Is there a gap in a qubit chain with the moves 0101 ↔ 1001 and 0111 ↔ 1011 ↔ 1110?

Each site of an infinite chain has the states |0⟩, |1⟩, and H = Σhᵢ, where hᵢ acts on 4 consecutive sites as P₁ + P₂, with orthogonal projectors on
P₁: |0101⟩ − 2|1001⟩
P₂: 2|0111⟩ − |1011⟩ − |1110⟩
Bound Δ, the infimum of the positive spectrum over all finite defects and domain walls between zero-energy states.

All bounds are rounded outwards (lower ones down, upper ones up).

The moves conserve the count N(1). Up to period 3, the repeating patterns on which no term acts are 0 and 1.

On 5 sites, h₁+h₂ splits the strings on which it acts into connected classes:
00101 01001 (and 2 more with this spectrum): [[1,−2], [−2,4]]/5, eigenvalues 0, 1
00111 01011 01110 10011 10110 11100: [[20,−10,−10,0,0,0], [−10,11,5,−12,0,0], [−10,5,25,0,−10,−10], [0,−12,0,24,0,0], [0,0,−10,0,5,5], [0,0,−10,0,5,5]]/30, characteristic polynomial x³(x − 1)(90x² − 180x + 77), eigenvalues 0 (×3), (30 − √130)/30, 1, (30 + √130)/30
01111 10111 11011 11101 11110: [[4,−2,0,−2,0], [−2,5,−2,1,−2], [0,−2,1,0,1], [−2,1,0,1,0], [0,−2,1,0,1]]/6, eigenvalues 0 (×3), 2/3, 4/3

On 7 sites, h₁+h₂+h₃+h₄ has these classes:
0000101 0001001 (and 4 more with this spectrum): [[1,−2], [−2,4]]/5, eigenvalues 0, 1
the 12 strings connected to 0000111: eigenvalues 0 (×5), 0.411, 0.716, 0.924, 1, …
the 34 strings connected to 0001111: eigenvalues 0 (×10), 0.0663, 0.0929, 0.177, 0.306, …
0010101 0011001 0100101 0101001 1000101 1001001: [[2,−2,−2,0,0,0], [−2,4,0,0,0,0], [−2,0,5,−2,0,0], [0,0,−2,5,0,−2], [0,0,0,0,1,−2], [0,0,0,−2,−2,8]]/5, characteristic polynomial x(5x − 3)(x − 1)(5x − 7)(25x² − 50x + 4), eigenvalues 0, (5 − √21)/5, 3/5, 1, 7/5, …
the 21 strings connected to 0011111: eigenvalues 0 (×5), 0.0118, 0.0919, 0.281, 0.459, …
0101010 0110010 1001010 1010010: [[2,−2,−2,0], [−2,4,0,0], [−2,0,5,−2], [0,0,−2,4]]/5, characteristic polynomial x(x − 1)(5x² − 10x + 4), eigenvalues 0, (5 − √5)/5, 1, (5 + √5)/5
0111111 1011111 1101111 1110111 1111011 1111101 1111110: [[4,−2,0,−2,0,0,0], [−2,5,−2,1,−2,0,0], [0,−2,5,−2,1,−2,0], [−2,1,−2,6,−2,1,−2], [0,−2,1,−2,2,0,1], [0,0,−2,1,0,1,0], [0,0,0,−2,1,0,1]]/6, eigenvalues 0 (×3), 1/2, 5/6 (×2), 11/6

Lower bounds. Let εₘ be the least nonzero level of m consecutive terms with open ends. Terms more than 3 apart commute, so their products are ≥ 0, and ‖h‖ ≤ 1. Squaring the block and adding its translates, as Knabe did, then gives Δ ≥ (mεₘ − 3²)/(m − 3), which no length below makes positive. A semidefinite program also looks for a γ for which H² − γH splits into positive m-term pieces and positive distant products, so Δ ≥ γ.
m | largest matrix | εₘ ≥ | in the class of | unknowns in the program | γ | seconds
4 | 34 | 0.0117 | 0011111 | 76 | fails (≈ −0.86) | 0.1
5 | 64 | 0.00587 | 00111111 | 500 | fails (≈ −0.83) | 0.4
6 | 124 | 0.00001 | 000111111 | – | not run | 0.06
7 | 243 | 0.0000001 | 0000111111 | – | not run | 0.2

Upper bounds. H maps a finite defect in such patterns only to other shapes and positions of it, and any positive level among these is at least Δ (z is the Bloch phase per step, tried at ±1). A search of hundreds of defects for low levels gave these examples:
- …000 101 000… and …000 1001 000… form a closed class, which stays in place. On it 5H = [[1,−2], [−2,4]]. Here there is 1 zero mode, and the next level is 1.
- …000 111 000…, …000 1011 000… and …000 10011 000… form a closed class, which travels in steps of 1. On it 30H = [[25−10z−10z⁻¹,−10+5z⁻¹,0], [−10+5z,11,−12], [0,−12,24]]. At z = 1 there is 1 zero mode, and the next level is (20 − √130)/30 ≤ 0.2867.
- …111 0 111… only hops, in steps of 1. On it 6H = 6 − 2z − 2z⁻¹ + z² + z⁻² − 2z³ − 2z⁻³. Its rank is 0 at z = 1 but 1 at z = −1. So a band rises continuously from zero, as about 2.7 times the squared change in wave number.

Hence Δ = 0, and no block of any length could give a positive bound.